What does it cost to align the spins of the promethium atom?

The promethium atom has 61 electrons and a fixed nucleus, with H = Σᵢ(−½∇ᵢ² − 61/rᵢ) + W (continuum, nonrelativistic, atomic units), where W sums 1/rᵢⱼ over 1830 pairs. Bound the lowest energy E(S) at total spin S = 1/2, 9/2, 19/2, 29/2, 37/2, 45/2, 51/2, 59/2 and 61/2, and compare it with the ground state's, E₀.

Bounds, including those on the percentage cost of full polarization, are rounded outwards (lower ones down, upper ones up). Gaps and percentages come from the printed numbers.

The Hartree–Fock determinant [Xe] 4f⁵ 6s² ⁶H° gives E₀ ≤ −9655. A multiplet of spin S or more has a component with 61/2 + S electrons up and 61/2 − S down, which fill levels separately. Without W, shell n holds n² of each at −1860.5/n²:

S | up, by shell | down, by shell | Σ 1/(2n²) | E(S) ≥
1/2 | 1 + 4 + 9 + 16 + 1 | 1 + 4 + 9 + 16 | 201/50 | −14959
9/2 | 1 + 4 + 9 + 16 + 5 | 1 + 4 + 9 + 12 | 159/40 | −14791
19/2 | 1 + 4 + 9 + 16 + 10 | 1 + 4 + 9 + 7 | 627/160 | −14582
29/2 | 1 + 4 + 9 + 16 + 15 | 1 + 4 + 9 + 2 | 309/80 | −14373
37/2 | 1 + 4 + 9 + 16 + 19 | 1 + 4 + 7 | 848/225 | −14025
45/2 | 1 + 4 + 9 + 16 + 23 | 1 + 4 + 3 | 272/75 | −13495
51/2 | 1 + 4 + 9 + 16 + 25 + 1 | 1 + 4 | 253/72 | −13076
59/2 | 1 + 4 + 9 + 16 + 25 + 5 | 1 | 221/72 | −11422
61/2 | 1 + 4 + 9 + 16 + 25 + 6 | 0 | 31/12 | −9613

This already excludes S = 61/2 for the ground state. Smearing the 61 electrons to Gaussians of width s lowers their repulsion, and their difference from a screening charge (charges q shaped like exp(−r²/a²)) has a positive Coulomb energy. Dropping that square gives Onsager's inequality W ≥ Σᵢu(rᵢ) − D, with u(r) = maxₛ[Σq erf(r/√(a² + s²))/r − 1/(√(2π)s)] and D = ΣΣqq′/√(π(a² + a′²)). That leaves independent electrons, whose lowest levels we add up. In −½∇² − 61/r + u with no condition on the spin, (q, a) = (4.1, 0.037), (15.5, 0.14), (24.4, 0.44), (16.5, 1.2) gives D ≤ 3829.15 and, per electron, the lower bounds 1s² −1582.93, 2s² −251.44, 2p⁶ −239.67, 3s² −55.03, 3p⁶ −49.63, 3d¹⁰ −39.34, 4s² −10.61, 4p⁶ −8.50, 4d¹⁰ −4.71, 5s² −1.33, 5p⁶ −0.79, 6s² −0.26, 6p⁵ −0.18, so E₀ ≥ −6036.14 − 3829.15 ≥ −9866.

Refitting the screening for each S, and taking a determinant of that spin, brackets each excitation energy:

S | determinant | E(S) ≤ | E(S) ≥ | E(S) − E₀
1/2 | [Xe] 4f⁵ 6s² | −9654 | −9866 | 0 to 212
9/2 | [Kr] 4d¹⁰ 4f⁵ 5s² 5p⁵ 5d² 6s | −9654 | −9865 | 0 to 212
19/2 | [Kr] 4d⁸ 4f⁷ 5s 5p³ 5d⁵ 6s | −9644 | −9852 | 0 to 222
29/2 | [Ar] 3d¹⁰ 4s² 4p⁴ 4d⁵ 4f⁷ 5s 5p³ 5d⁵ 6s 6p³ 6d² | −9608 | −9810 | 0 to 258
37/2 | [Ar] 3d⁸ 4s 4p³ 4d⁵ 4f⁷ 5s 5p³ 5d⁵ 5f⁵ 6s 6p³ 6d | −9497 | −9688 | 0 to 369
45/2 | [Ne] 3s² 3p⁵ 3d⁵ 4s 4p³ 4d⁵ 4f⁷ 5s 5p³ 5d⁵ 5f⁷ 6s 6p³ 6d³ | −9293 | −9468 | 187 to 573
51/2 | [Ne] 3s 3p³ 3d⁵ 4s 4p³ 4d⁵ 4f⁷ 5s 5p³ 5d⁵ 5f⁷ 6s 6p³ 6d⁵ 7s | −9098 | −9260 | 395 to 768
59/2 | 1s² 2s 2p³ 3s 3p³ 3d⁵ 4s 4p³ 4d⁵ 4f⁷ 5s 5p³ 5d⁵ 5f⁷ 6s 6p³ 6d⁵ 6f 7s 7p³ | −7996 | −8119 | 1536 to 1870
61/2 | 1s 2s 2p³ 3s 3p³ 3d⁵ 4s 4p³ 4d⁵ 4f⁷ 5s 5p³ 5d⁵ 5f⁷ 5g² 6s 6p³ 6d⁵ 7s 7p³ | −6351 | −6451 | 3204 to 3515

Here are the certificates for four of these rows. For S = 37/2, (q, a) = (3.8, 0.035), (13.1, 0.13), (21.6, 0.38), (21, 1.4) and D ≤ 3399.54 (the unrounded sum of self-energies near 165, 527, 490, 126 and cross terms near 417, 243, 64.3, 795, 221, 353). For S = 45/2, (q, a) = (3.2, 0.032), (10.5, 0.11), (21.3, 0.36), (24.1, 1.3) and D ≤ 3137.86 (the unrounded sum of self-energies near 128, 400, 503, 178 and cross terms near 331, 213, 66.9, 670, 219, 429). For S = 59/2, (q, a) = (3, 0.034), (9.3, 0.14), (23, 0.44), (24, 1.5) and D ≤ 2522.35 (the unrounded sum of self-energies near 106, 246, 480, 153 and cross terms near 219, 176, 54.1, 523, 167, 398). For S = 61/2, (q, a) = (3.7, 0.056), (13.4, 0.2), (23, 0.59), (19.5, 1.7) and D ≤ 2393.61 (the unrounded sum of self-energies near 97.5, 358, 358, 89.2 and cross terms near 269, 162, 47.9, 558, 172, 281). Lower bounds on the filled levels:

subshell | S = 37/2 | S = 45/2 | S = 59/2 | S = 61/2
1s | 1↑ 1↓ −1595.36 | 1↑ 1↓ −1606.21 | 1↑ 1↓ −1654.97 | 1↑ −1680.72
2s | 1↑ 1↓ −263.37 | 1↑ 1↓ −273.50 | 1↑ −304.22 | 1↑ −312.87
2p | 3↑ 3↓ −251.91 | 3↑ 3↓ −262.32 | 3↑ −296.28 | 3↑ −306.79
3s | 1↑ 1↓ −64.20 | 1↑ 1↓ −70.75 | 1↑ −85.48 | 1↑ −88.33
3p | 3↑ 3↓ −58.98 | 3↑ 2↓ −65.83 | 3↑ −81.58 | 3↑ −84.85
3d | 5↑ 3↓ −49.17 | 5↑ −56.80 | 5↑ −74.52 | 5↑ −77.95
4s | 1↑ −16.83 | 1↑ −19.62 | 1↑ −25.81 | 1↑ −26.89
4p | 3↑ −14.68 | 3↑ −17.48 | 3↑ −23.88 | 3↑ −25.06
4d | 5↑ −10.77 | 5↑ −13.61 | 5↑ −20.33 | 5↑ −21.51
4f | 7↑ −5.81 | 7↑ −8.69 | 7↑ −15.42 | 7↑ −16.42
5s | 1↑ −4.04 | 1↑ −4.93 | 1↑ −7.40 | 1↑ −7.56
5p | 3↑ −3.22 | 3↑ −4.06 | 3↑ −6.51 | 3↑ −6.69
5d | 5↑ −1.83 | 5↑ −2.56 | 5↑ −4.90 | 5↑ −5.05
5f | 6↑ −0.41 | 7↑ −0.87 | 7↑ −2.76 | 7↑ −2.82
5g | empty | empty | 1↑ −0.38 | 2↑ −0.37
6s | 1↑ −0.85 | 1↑ −1.08 | 1↑ −1.71 | 1↑ −1.78
6p | 3↑ −0.64 | 3↑ −0.84 | 3↑ −1.37 | 3↑ −1.44
6d | empty | 3↑ −0.51 | 5↑ −0.82 | 5↑ −0.85
7s | empty | empty | 1↑ −0.52 | 1↑ −0.48
7p | empty | empty | 3↑ −0.44 | 3↑ −0.40

So E(37/2) ≥ −6288.03 − 3399.54 ≥ −9688, E(45/2) ≥ −6330.06 − 3137.86 ≥ −9468, E(59/2) ≥ −5595.75 − 2522.35 ≥ −8119 and E(61/2) ≥ −4056.54 − 2393.61 ≥ −6451. As −9468 > −9655, every ground state of the promethium atom has S ≤ 43/2. S = 37/2 is not excluded: its determinant is 158 above the best one, but its gap is 191. Between neighbouring rows the bounds prove E(37/2) < E(45/2), E(45/2) < E(51/2), E(51/2) < E(59/2) and E(59/2) < E(61/2).

Each gap, split by evaluating the steps in the determinant, against its exchange energy X (uncertified):

S | gap | smearing loss | dropped square | the rest | X | gap/X
1/2 | 212 | 91 | 119 | 2 | 218 | 0.97
9/2 | 211 | 91 | 118 | 2 | 218 | 0.97
19/2 | 208 | 90 | 116 | 2 | 219 | 0.95
29/2 | 202 | 87 | 112 | 3 | 217 | 0.93
37/2 | 191 | 81 | 107 | 3 | 213 | 0.90
45/2 | 175 | 74 | 100 | 1 | 207 | 0.85
51/2 | 162 | 67 | 92 | 3 | 205 | 0.79
59/2 | 123 | 49 | 72 | 2 | 187 | 0.66
61/2 | 100 | 36 | 62 | 2 | 173 | 0.58

From S = 1/2 to 61/2 the antiparallel pairs, which no Fermi hole keeps apart, go from 930 to 0, and the smearing loss from 42% to 21% of X. Full polarization costs between 33.1% and 35.7% of the total binding energy.